# Ruling out fractional charges with products of consecutive integers: H₇²⁺ on a cubic lattice with spacing 0.85 Å

H₇²⁺, on the sites (0,0,0), (0,0,1), (0,1,1), (1,0,0), (1,0,1), (1,0,2), (2,0,1) of a cubic lattice with spacing 0.85 Å. We keep all 5 electrons, in 7 atom-centred combinations of ROHF/cc-pVDZ orbitals of the doublet. They are 1 = s(H1), 2 = s(H2), 3 = s(H3), 4 = s(H4), 5 = s(H5), 6 = s(H6), 7 = s(H7). Only h_pp and the Coulomb integrals (pp|qq) are kept, with the mean field of the other repulsion integrals included in h.

H = Σ h_pq E_pq + ½ Σ (pq|rs) (E_pq E_rs − δ_qr E_ps), where E_pq = a†_p↑ a_q↑ + a†_p↓ a_q↓. It is defined by these rounded integrals, in units of 5 millihartree, with h_pq = h_qp and (pq|rs) = (qp|rs) = (rs|pq). Any others are zero.
h11 = −525, h22 = −583, h33 = −520, h44 = −543, h55 = −646, h66 = −506, h77 = −488
(11|11) = 177, (11|22) = 101, (11|33) = 78, (11|44) = 100, (11|55) = 78, (11|66) = 52, (11|77) = 51, (22|22) = 189, (22|33) = 99, (22|44) = 75, (22|55) = 106, (22|66) = 80, (22|77) = 57, (33|33) = 159, (33|44) = 65, (33|55) = 81, (33|66) = 66, (33|77) = 52, (44|44) = 178, (44|55) = 105, (44|66) = 57, (44|77) = 79, (55|55) = 204, (55|66) = 103, (55|77) = 102, (66|66) = 164, (66|77) = 76, (77|77) = 165

Proved bounds with decimals are rounded down, and the gaps between bounds come from the printed numbers. Means, estimates and other approximate numbers below are rounded one at a time, so a list of them can miss its exact total in the last digit, and one that shows as zero may just be small. The bounds and gains that are used to compare choices come from unrounded coefficients, so a proof with rounded ones can differ from them. Choices that are combined are tuned again together, so their gains do not simply add.

With no hopping, H depends only on the occupations n_p, which are 0, 1 or 2 and add up to 5:
H = Σ h_pp n_p + ½ Σ (pp|pp) n_p (n_p − 1) + Σ_{p<q} (pp|qq) n_p n_q.
Its lowest value E belongs to the best way of assigning whole electrons to the atoms' orbitals. Finding that is hard in general, and a lower bound that is to stay tight as a real molecule's bonds are pulled apart has to solve a problem of this type. The aim is to prove which assignment is best without listing them all.

## Letting the occupations be any real numbers

Eliminate n7 with the total, and complete the square in each of the others. The weights are all positive, and the constant that is left gives E ≥ −2005.45. All the squares vanish when every orbital has the same potential, as in electronegativity equalization, which happens at
n ≈ (0.65, 0.73, 0.77, 0.65, 1.03, 0.61, 0.57).

## A good assignment

Rounding these so as to keep their total gives the occupations 1111100, with the energy −1929. Now try moving one electron at a time.
From 1111100, the best moves change the energy by −32 for 1 → 6, −30 for 1 → 7, −26 for 2 → 6 and −28 for 4 → 7. Take 1 → 6.
From 0111110, the best moves change the energy by 6 for 2 → 1, 15 for 3 → 1, 25 for 4 → 1 and 2 for 6 → 7. None of them lowers it, so E ≤ −1961.

## Using that they are integers

Any sum q of occupations, with signs, is an integer, so (q − k)(q − k − 1) ≥ 0 for every integer k. Products of any two of the n_p and 2 − n_p are nonnegative too. We may subtract positive multiples of these from H, so long as its quadratic part stays positive, and complete the squares again. A product can help only if it is negative where the bound is now reached. And if the proof is to be exact, the product must be zero for the best assignment.

So in each round we use the unrounded occupations to evaluate (q − k)(q − k − 1) for every short sum q, with the k that makes it lowest, and every product of two of the n_p and 2 − n_p. Each table below has up to ten of the negative ones, picked to favour those that are short, strongly negative, and zero for our assignment. Rounding their tuned multiples can make the quadratic part negative, so we try five choices of safety margin and number of decimals, and keep the first whose bound rounds up to the highest integer.

## Round 1

With sums of up to four occupations, there are 560 products to choose from.

| product | its value there | gain, if it alone is added (computed) |
| --- | --- | --- |
| n1 (n1 − 1) | −0.23 | 6.1 |
| n2 (n2 − 1) | −0.20 | 3.5 |
| n3 (n3 − 1) | −0.18 | 2.8 |
| n4 (n4 − 1) | −0.23 | 6.0 |
| n6 (n6 − 1) | −0.24 | 8.3 |
| n7 (n7 − 1) | −0.24 | 10.2 |
| (n1 + n3 − 1)(n1 + n3 − 2) | −0.24 | 5.5 |
| (n2 + n3 − 1)(n2 + n3 − 2) | −0.25 | 9.3 |
| (n3 + n4 − 1)(n3 + n4 − 2) | −0.24 | 4.7 |
| (n5 + n7 − 1)(n5 + n7 − 2) | −0.24 | 5.6 |

Each of these is zero for 0111110.

Tuning all the multiples together, and leaving out those that add little, subtract
38 n1 (n1 − 1) + 26 n2 (n2 − 1) + 30 n3 (n3 − 1) + 20 n4 (n4 − 1) + 39 n6 (n6 − 1) + 41 n7 (n7 − 1)
Completing the squares exactly then gives E ≥ −1963.47.

## Round 2

With the best multiples the quadratic part becomes flat in some directions, so the bound is now reached on a whole line or plane, and what matters is a product's mean over a distribution there. The distribution that the products so far can't rule out has means and variances of about
(0.26, 0.89, 1.00, 0.89, 0.89, 0.65, 0.44) and (0.19, 0.10, 0.00, 0.10, 0.01, 0.23, 0.25).

| product | its mean there | gain, if it alone is added (computed) |
| --- | --- | --- |
| n5 (n5 − 1) | −0.10 | 0.4 |
| (n2 + n5 − 1)(n2 + n5 − 2) | −0.11 | 0.6 |
| (n2 + n6 − 1)(n2 + n6 − 2) | −0.10 | 0.0 |
| (n3 + n5 − 1)(n3 + n5 − 2) | −0.10 | 0.3 |
| (n4 + n5 − 1)(n4 + n5 − 2) | −0.11 | 0.6 |
| (n2 + n6 − n4)(n2 + n6 − n4 − 1) | −0.21 | 1.0 |
| (n2 − n4 − n7 + 1)(n2 − n4 − n7) | −0.22 | 1.3 |
| (n2 + n3 + n6 − n4 − 1)(n2 + n3 + n6 − n4 − 2) | −0.21 | 1.1 |
| (n2 + n3 − n4 − n7)(n2 + n3 − n4 − n7 − 1) | −0.22 | 1.1 |
| (n2 + n5 + n6 − n4 − 1)(n2 + n5 + n6 − n4 − 2) | −0.22 | 0.8 |

Each of these is zero for 0111110.

Tuning all the multiples together, and leaving out those that add little, subtract in all
36 n1 (n1 − 1) + 22 n2 (n2 − 1) + 29 n3 (n3 − 1) + 15 n4 (n4 − 1) + 37 n6 (n6 − 1) + 40 n7 (n7 − 1) + 7(n2 + n5 − 1)(n2 + n5 − 2) + 2(n2 + n6 − 1)(n2 + n6 − 2) + 8(n4 + n5 − 1)(n4 + n5 − 2) + 8(n2 + n3 + n6 − n4 − 1)(n2 + n3 + n6 − n4 − 2)
Completing the squares exactly then gives E ≥ −1961.47.

## Result

Every assignment has an integer energy, so the bound can be rounded up. That proves that E = −1961 exactly for this Hamiltonian, and that no assignment is better than 0111110. Letting the occupations be any real numbers made the first bound too low by about 222 millihartree.

# The same method for H₇²⁺ on a cubic lattice with spacing 1.00 Å

H₇²⁺, on the sites (0,0,0), (0,0,1), (0,1,1), (1,0,0), (1,0,1), (1,0,2), (2,0,1) of a cubic lattice with spacing 1.00 Å. We keep all 5 electrons, in 7 atom-centred combinations of ROHF/cc-pVDZ orbitals of the doublet. They are 1 = s(H1), 2 = s(H2), 3 = s(H3), 4 = s(H4), 5 = s(H5), 6 = s(H6), 7 = s(H7). Only h_pp and the Coulomb integrals (pp|qq) are kept, with the mean field of the other repulsion integrals included in h.

H = Σ h_pq E_pq + ½ Σ (pq|rs) (E_pq E_rs − δ_qr E_ps), where E_pq = a†_p↑ a_q↑ + a†_p↓ a_q↓. It is defined by these rounded integrals, in units of 5 millihartree, with h_pq = h_qp and (pq|rs) = (qp|rs) = (rs|pq). Any others are zero.
h11 = −486, h22 = −538, h33 = −474, h44 = −503, h55 = −587, h66 = −465, h77 = −450
(11|11) = 167, (11|22) = 91, (11|33) = 69, (11|44) = 91, (11|55) = 69, (11|66) = 45, (11|77) = 45, (22|22) = 177, (22|33) = 90, (22|44) = 67, (22|55) = 94, (22|66) = 70, (22|77) = 50, (33|33) = 154, (33|44) = 57, (33|55) = 71, (33|66) = 58, (33|77) = 45, (44|44) = 168, (44|55) = 93, (44|66) = 50, (44|77) = 69, (55|55) = 188, (55|66) = 92, (55|77) = 92, (66|66) = 157, (66|77) = 68, (77|77) = 157

With no hopping, H depends only on the occupations n_p, which are 0, 1 or 2 and add up to 5:
H = Σ h_pp n_p + ½ Σ (pp|pp) n_p (n_p − 1) + Σ_{p<q} (pp|qq) n_p n_q.
Its lowest value E belongs to the best way of assigning whole electrons to the atoms' orbitals.

## Letting the occupations be any real numbers

Eliminate n7 with the total, and complete the square in each of the others. The weights are all positive, and the constant that is left gives E ≥ −1871.68. All the squares vanish when every orbital has the same potential, as in electronegativity equalization, which happens at
n ≈ (0.65, 0.77, 0.71, 0.70, 0.95, 0.63, 0.59).

## A good assignment

Rounding these so as to keep their total gives the occupations 1111100, with the energy −1796. Now try moving one electron at a time.
From 1111100, the best moves change the energy by −29 for 1 → 6, −28 for 1 → 7, −24 for 2 → 6 and −23 for 4 → 7. Take 1 → 6.
From 0111110, the best moves change the energy by 5 for 2 → 1, 8 for 3 → 1, 19 for 5 → 7 and 1 for 6 → 7. None of them lowers it, so E ≤ −1825.

## Round 1

With sums of up to four occupations, there are 560 products to choose from.

| product | its value there | gain, if it alone is added (computed) |
| --- | --- | --- |
| n1 (n1 − 1) | −0.23 | 6.0 |
| n2 (n2 − 1) | −0.18 | 2.5 |
| n3 (n3 − 1) | −0.21 | 4.6 |
| n4 (n4 − 1) | −0.21 | 4.4 |
| n6 (n6 − 1) | −0.23 | 7.3 |
| n7 (n7 − 1) | −0.24 | 9.3 |
| (n1 + n2 − 1)(n1 + n2 − 2) | −0.24 | 6.4 |
| (n2 + n3 − 1)(n2 + n3 − 2) | −0.25 | 8.5 |
| (n2 + n4 − 1)(n2 + n4 − 2) | −0.25 | 5.2 |
| (n5 + n7 − 1)(n5 + n7 − 2) | −0.25 | 7.4 |

Each of these is zero for 0111110.

Tuning all the multiples together, and leaving out those that add little, subtract
40 n1 (n1 − 1) + 22 n2 (n2 − 1) + 36 n3 (n3 − 1) + 19 n4 (n4 − 1) + 38 n6 (n6 − 1) + 44 n7 (n7 − 1)
Completing the squares exactly then gives E ≥ −1828.81.

## Round 2

With the best multiples the quadratic part becomes flat in some directions, so the bound is now reached on a whole line or plane, and what matters is a product's mean over a distribution there. The distribution that the products so far can't rule out has means and variances of about
(0.16, 0.91, 0.99, 1.00, 0.79, 0.71, 0.43) and (0.14, 0.08, 0.01, 0.00, 0.01, 0.21, 0.25).

| product | its mean there | gain, if it alone is added (computed) |
| --- | --- | --- |
| n5 (n5 − 1) | −0.16 | 1.2 |
| (n1 + n7)(n1 + n7 − 1) | −0.22 | 0.0 |
| (n1 − n6 + 1)(n1 − n6) | −0.24 | 0.1 |
| (n2 + n5 − 1)(n2 + n5 − 2) | −0.17 | 1.5 |
| (n2 + n6 − 1)(n2 + n6 − 2) | −0.21 | 0.2 |
| (n2 − n7)(n2 − n7 − 1) | −0.20 | 0.2 |
| (n3 + n5 − 1)(n3 + n5 − 2) | −0.17 | 0.9 |
| (n4 + n5 − 1)(n4 + n5 − 2) | −0.17 | 1.4 |
| (n1 + n5 + n7 − 1)(n1 + n5 + n7 − 2) | −0.24 | 0.0 |
| (n2 + n3 + n6 − 2)(n2 + n3 + n6 − 3) | −0.23 | 0.3 |

Each of these is zero for 0111110.

Tuning all the multiples together, and leaving out those that add little, subtract in all
37.3 n1 (n1 − 1) + 27.9 n2 (n2 − 1) + 37.7 n3 (n3 − 1) + 12.1 n4 (n4 − 1) + 41.9 n6 (n6 − 1) + 38.6 n7 (n7 − 1) + 7.4 n5 (n5 − 1) + 10.4(n4 + n5 − 1)(n4 + n5 − 2) + 2.9(n2 + n3 + n6 − 2)(n2 + n3 + n6 − 3)
Completing the squares exactly then gives E ≥ −1826.26.

## Round 3

With the best multiples the quadratic part becomes flat in some directions, so the bound is now reached on a whole line or plane, and what matters is a product's mean over a distribution there. The distribution that the products so far can't rule out has means and variances of about
(0.24, 0.94, 1.00, 0.89, 1.00, 0.41, 0.53) and (0.18, 0.06, 0.00, 0.10, 0.00, 0.24, 0.25).

| product | its mean there | gain, if it alone is added (computed) |
| --- | --- | --- |
| (n4 + n7 − 1)(n4 + n7 − 2) | −0.14 | 0.3 |
| (n4 − n6)(n4 − n6 − 1) | −0.11 | 0.1 |
| (n2 + n6 − n4)(n2 + n6 − n4 − 1) | −0.22 | 0.6 |
| (n2 − n4 − n7 + 1)(n2 − n4 − n7) | −0.21 | 0.7 |
| (n4 + n5 + n7 − 2)(n4 + n5 + n7 − 3) | −0.15 | 0.3 |
| (n2 + n3 + n6 − n4 − 1)(n2 + n3 + n6 − n4 − 2) | −0.21 | 1.1 |
| (n2 + n5 + n6 − n4 − 1)(n2 + n5 + n6 − n4 − 2) | −0.21 | 0.6 |
| (n2 + n5 − n4 − n7)(n2 + n5 − n4 − n7 − 1) | −0.21 | 0.7 |
| (n2 + n6 − n3 − n4 + 1)(n2 + n6 − n3 − n4) | −0.21 | 0.2 |
| (n2 + n6 − n4 − n5 + 1)(n2 + n6 − n4 − n5) | −0.22 | 0.3 |

Each of these is zero for 0111110.

Tuning all the multiples together, and leaving out those that add little, subtract in all
38 n1 (n1 − 1) + 27 n2 (n2 − 1) + 37 n3 (n3 − 1) + 12 n4 (n4 − 1) + 40 n6 (n6 − 1) + 37 n7 (n7 − 1) + 7 n5 (n5 − 1) + 10(n4 + n5 − 1)(n4 + n5 − 2) + 2(n2 + n3 + n6 − 2)(n2 + n3 + n6 − 3) + 5(n2 + n3 + n6 − n4 − 1)(n2 + n3 + n6 − n4 − 2) + 3(n2 + n5 − n4 − n7)(n2 + n5 − n4 − n7 − 1)
Completing the squares exactly then gives E ≥ −1825.49.

## Result

Every assignment has an integer energy, so the bound can be rounded up. That proves that E = −1825 exactly for this Hamiltonian, and that no assignment is better than 0111110. Letting the occupations be any real numbers made the first bound too low by about 233 millihartree.

# The same method for H₇²⁺ on a cubic lattice with spacing 1.50 Å

H₇²⁺, on the sites (0,0,0), (0,0,1), (0,1,1), (1,0,0), (1,0,1), (1,0,2), (2,0,1) of a cubic lattice with spacing 1.50 Å. We keep all 5 electrons, in 7 atom-centred combinations of ROHF/cc-pVDZ orbitals of the doublet. They are 1 = s(H1), 2 = s(H2), 3 = s(H3), 4 = s(H4), 5 = s(H5), 6 = s(H6), 7 = s(H7). Only h_pp and the Coulomb integrals (pp|qq) are kept, with the mean field of the other repulsion integrals included in h.

H = Σ h_pq E_pq + ½ Σ (pq|rs) (E_pq E_rs − δ_qr E_ps), where E_pq = a†_p↑ a_q↑ + a†_p↓ a_q↓. It is defined by these rounded integrals, in units of 5 millihartree, with h_pq = h_qp and (pq|rs) = (qp|rs) = (rs|pq). Any others are zero.
h11 = −389, h22 = −428, h33 = −372, h44 = −401, h55 = −459, h66 = −367, h77 = −358
(11|11) = 146, (11|22) = 67, (11|33) = 49, (11|44) = 68, (11|55) = 48, (11|66) = 31, (11|77) = 31, (22|22) = 147, (22|33) = 67, (22|44) = 48, (22|55) = 67, (22|66) = 49, (22|77) = 35, (33|33) = 140, (33|44) = 40, (33|55) = 49, (33|66) = 40, (33|77) = 31, (44|44) = 143, (44|55) = 67, (44|66) = 35, (44|77) = 49, (55|55) = 152, (55|66) = 68, (55|77) = 68, (66|66) = 141, (66|77) = 49, (77|77) = 141

With no hopping, H depends only on the occupations n_p, which are 0, 1 or 2 and add up to 5:
H = Σ h_pp n_p + ½ Σ (pp|pp) n_p (n_p − 1) + Σ_{p<q} (pp|qq) n_p n_q.
Its lowest value E belongs to the best way of assigning whole electrons to the atoms' orbitals.

## Letting the occupations be any real numbers

Eliminate n7 with the total, and complete the square in each of the others. The weights are all positive, and the constant that is left gives E ≥ −1548.64. All the squares vanish when every orbital has the same potential, as in electronegativity equalization, which happens at
n ≈ (0.68, 0.81, 0.65, 0.72, 0.91, 0.62, 0.60).

## A good assignment

Rounding these so as to keep their total gives the occupations 1111100, with the energy −1479. Now try moving one electron at a time.
From 1111100, the best moves change the energy by −18 for 1 → 6, −18 for 1 → 7, −17 for 3 → 6 and −15 for 4 → 7. Take 1 → 6.
From 0111110, the best moves change the energy by 4 for 2 → 1, 1 for 3 → 1, 14 for 5 → 7 and 0 for 6 → 7. None of them lowers it, so E ≤ −1497.

## Round 1

With sums of up to four occupations, there are 560 products to choose from.

| product | its value there | gain, if it alone is added (computed) |
| --- | --- | --- |
| n1 (n1 − 1) | −0.22 | 5.2 |
| n2 (n2 − 1) | −0.15 | 1.7 |
| n3 (n3 − 1) | −0.23 | 6.6 |
| n4 (n4 − 1) | −0.20 | 3.8 |
| n6 (n6 − 1) | −0.23 | 7.9 |
| n7 (n7 − 1) | −0.24 | 8.9 |
| (n1 + n2 − 1)(n1 + n2 − 2) | −0.25 | 8.3 |
| (n2 + n4 − 1)(n2 + n4 − 2) | −0.25 | 5.4 |
| (n5 + n6 − 1)(n5 + n6 − 2) | −0.25 | 7.3 |
| (n5 + n7 − 1)(n5 + n7 − 2) | −0.25 | 8.0 |

Each of these is zero for 0111110.

Tuning all the multiples together, and leaving out those that add little, subtract
39.4 n1 (n1 − 1) + 24 n2 (n2 − 1) + 46 n3 (n3 − 1) + 23.6 n4 (n4 − 1) + 42.7 n6 (n6 − 1) + 45 n7 (n7 − 1)
Completing the squares exactly then gives E ≥ −1501.42.

## Round 2

With the best multiples the quadratic part becomes flat in some directions, so the bound is now reached on a whole line or plane, and what matters is a product's mean over a distribution there. The distribution that the products so far can't rule out has means and variances of about
(0.63, 0.99, 0.46, 0.84, 0.73, 0.91, 0.44) and (0.23, 0.01, 0.25, 0.13, 0.00, 0.08, 0.25).

| product | its mean there | gain, if it alone is added (computed) |
| --- | --- | --- |
| n5 (n5 − 1) | −0.20 | 2.0 |
| (n1 + n4 − 1)(n1 + n4 − 2) | −0.23 | 0.4 |
| (n2 + n5 − 1)(n2 + n5 − 2) | −0.19 | 1.4 |
| (n2 − n5)(n2 − n5 − 1) | −0.18 | 0.2 |
| (n3 − n4 + 1)(n3 − n4) | −0.20 | 0.0 |
| (n4 + n7 − 1)(n4 + n7 − 2) | −0.18 | 0.2 |
| (n5 + n6 − 1)(n5 + n6 − 2) | −0.15 | 0.0 |
| (n6 + n7 − 1)(n6 + n7 − 2) | −0.16 | 0.4 |
| (n1 + n3 − n5)(n1 + n3 − n5 − 1) | −0.23 | 0.2 |
| (n1 + n4 − n2)(n1 + n4 − n2 − 1) | −0.25 | 0.1 |

Each of these is zero for 0111110.

Tuning all the multiples together, and leaving out those that add little, subtract in all
38.5 n1 (n1 − 1) + 18.2 n2 (n2 − 1) + 43.6 n3 (n3 − 1) + 26.4 n4 (n4 − 1) + 41.5 n6 (n6 − 1) + 44.7 n7 (n7 − 1) + 11.7 n5 (n5 − 1) + 5.3(n1 + n4 − 1)(n1 + n4 − 2) + 6.7(n2 + n5 − 1)(n2 + n5 − 2) + 0.7(n4 + n7 − 1)(n4 + n7 − 2)
Completing the squares exactly then gives E ≥ −1498.54.

## Round 3

With the best multiples the quadratic part becomes flat in some directions, so the bound is now reached on a whole line or plane, and what matters is a product's mean over a distribution there. The distribution that the products so far can't rule out has means and variances of about
(0.19, 0.94, 0.96, 1.00, 1.00, 0.60, 0.30) and (0.15, 0.05, 0.04, 0.00, 0.00, 0.24, 0.21).

| product | its mean there | gain, if it alone is added (computed) |
| --- | --- | --- |
| (n1 + n7)(n1 + n7 − 1) | −0.25 | 0.2 |
| (n1 − n6 + 1)(n1 − n6) | −0.23 | 0.2 |
| (n2 + n6 − 1)(n2 + n6 − 2) | −0.18 | 0.5 |
| (n2 − n7)(n2 − n7 − 1) | −0.18 | 0.4 |
| (n3 + n6 − 1)(n3 + n6 − 2) | −0.16 | 0.3 |
| (n1 + n4 + n7 − 1)(n1 + n4 + n7 − 2) | −0.25 | 1.0 |
| (n1 + n5 + n7 − 1)(n1 + n5 + n7 − 2) | −0.25 | 0.1 |
| (n1 + n7 − n4 + 1)(n1 + n7 − n4) | −0.25 | 0.1 |
| (n1 + n7 − n5 + 1)(n1 + n7 − n5) | −0.25 | 0.2 |
| (n2 + n3 + n6 − 2)(n2 + n3 + n6 − 3) | −0.25 | 1.0 |

Each of these is zero for 0111110.

Tuning all the multiples together, and leaving out those that add little, subtract in all
34.2 n1 (n1 − 1) + 11.9 n2 (n2 − 1) + 42.5 n3 (n3 − 1) + 30.5 n4 (n4 − 1) + 39.6 n6 (n6 − 1) + 40.7 n7 (n7 − 1) + 6.2 n5 (n5 − 1) + 9.8(n1 + n4 − 1)(n1 + n4 − 2) + 12.4(n2 + n5 − 1)(n2 + n5 − 2) + 5.4(n4 + n7 − 1)(n4 + n7 − 2) + 2(n2 + n6 − 1)(n2 + n6 − 2) + 2.9(n1 + n4 + n7 − 1)(n1 + n4 + n7 − 2)
Completing the squares exactly then gives E ≥ −1497.83.

## Result

Every assignment has an integer energy, so the bound can be rounded up. That proves that E = −1497 exactly for this Hamiltonian, and that no assignment is better than 0111110. Letting the occupations be any real numbers made the first bound too low by about 258 millihartree.